Lattice gas on a chain with the infinite-range repulsion 243(1/3)ʳ, altered at short range

Each site of an infinite chain holds at most one classical particle, and every pair at distance r costs V(r) = 243(1/3)ʳ, except that V(3) = 1. Bound the least energy per site, E₀, over all configurations of density θ = 2/7, 5/11, 2/3 or 7/10.

Bounds, including those on the terms of a sum, are rounded outwards (lower ones down, upper ones up). Gaps come from the printed bounds.

Number the particles along the chain. The distance from one to its k-th successor is an integer with mean k/θ. If a potential U is convex, Jensen's inequality says that it costs least when that distance takes only the two nearest integers. Summing over k gives Hubbard's lower bound.

Here V = 81, 27, 1, 3, 1, 1/3, … is not convex, as its second difference is −4 at r = 4. The greatest convex U below V differs from it in U(4) = 7/9 and U(5) = 5/9.

Another bound treats distances below R exactly, by a linear program over the frequencies of R-site windows. The positive tail can be dropped, or kept as a convex potential by extending it linearly inwards. For R = 4 the extension is 9, 7 and 5 at r = 1, 2 and 3, which leaves 72, 20 and −4 for the windows. Hubbard's bound on the convex part is then added to theirs.

At θ = 2/7, k = 1 to 2 cost at least (U(3) + U(4))/2 ≥ 0.888888 and U(7) ≥ 0.111111 per particle. Each further 2 in k adds 7 to the distances, and all those terms add at least 0.002795. The sum, times θ, gives E₀ ≥ 0.28651. The most even pattern, 1001000 repeated, has E ≤ 0.60398. Domains that repeat 100100100100100000 on 6/7 and 100 on 1/7 of the chain do better, with E ≤ 0.32052. So Hubbard's bound leaves a gap of 11% of that energy. The table gives the lower bounds from windows, with their gaps.

R | tail dropped | tail kept
4 | 0.14285 (55%) | 0.03254 (90%)
6 | 0.23809 (26%) | 0.28651 (11%)
8 | 0.31746 (0.95%) | 0.31943 (0.34%)
10 | 0.32039 (0.041%) | 0.32021 (0.097%)

So 0.32039 ≤ E₀ ≤ 0.32052.

At θ = 5/11, k = 1 to 5 cost at least (4U(2) + U(3))/5 = 21.8, (3U(4) + 2U(5))/5 ≥ 0.688, (2U(6) + 3U(7))/5 = 0.2, (U(8) + 4U(9))/5 ≥ 0.017 and U(11) ≥ 0.0013 per particle. Each further 5 in k adds 11 to the distances, and all those terms add at least 0.00014. The sum, times θ, gives E₀ ≥ 10.321. The most even pattern, 10101010100 repeated, has E ≤ 11.009. No period of up to 18 sites does better. So Hubbard's bound leaves a gap of 6.2%.

R | tail dropped | tail kept
4 | 9.909 (10%) | 11.008 (0.0091%)
6 | 10.909 (0.91%) | 11.008 (0.0091%)
8 | 10.999 (0.091%) | 11.008 (0.0091%)
10 | 11.007 (0.018%) | 11.008 (0.0091%)

So 11.008 ≤ E₀ ≤ 11.009, which meet to within rounding.

At θ = 2/3, k = 1 to 2 cost at least (U(1) + U(2))/2 = 54 and U(3) = 1 per particle. Each further 2 in k adds 3 to the distances, and all those terms add at least 1.0897. The sum, times θ, gives E₀ ≥ 37.393. The most even pattern, 110 repeated, has E ≤ 38.283. No period of up to 18 sites does better. So Hubbard's bound leaves a gap of 2.3%.

R | tail dropped | tail kept
4 | 36.666 (4.2%) | 38.282 (0.0026%)
6 | 38.000 (0.74%) | 38.282 (0.0026%)
8 | 38.259 (0.063%) | 38.282 (0.0026%)
10 | 38.279 (0.010%) | 38.282 (0.0026%)

So 38.282 ≤ E₀ ≤ 38.283, which meet to within rounding.

At θ = 7/10, k = 1 to 7 cost at least (4U(1) + 3U(2))/7 ≥ 57.8571, (U(2) + 6U(3))/7 ≥ 4.7142, (5U(4) + 2U(5))/7 ≥ 0.7142, (2U(5) + 5U(6))/7 ≥ 0.3968, (6U(7) + U(8))/7 ≥ 0.1005, (3U(8) + 4U(9))/7 ≥ 0.0229 and U(10) ≥ 0.0041 per particle. Each further 7 in k adds 10 to the distances, and all those terms add at least 0.0012. The sum, times θ, gives E₀ ≥ 44.667. The most even pattern, 1110110110 repeated, has E ≤ 45.957. Domains that repeat 110 on 2/5 and 111110110110110110 on 3/5 of the chain do better, with E ≤ 45.759. So Hubbard's bound leaves a gap of 2.4%.

R | tail dropped | tail kept
4 | 43.800 (4.3%) | 45.556 (0.44%)
6 | 45.466 (0.64%) | 45.734 (0.055%)
8 | 45.733 (0.057%) | 45.757 (0.0044%)
10 | 45.756 (0.0066%) | 45.758 (0.0022%)

So 45.758 ≤ E₀ ≤ 45.759, which meet to within rounding.

The linear programs took 0.6 s.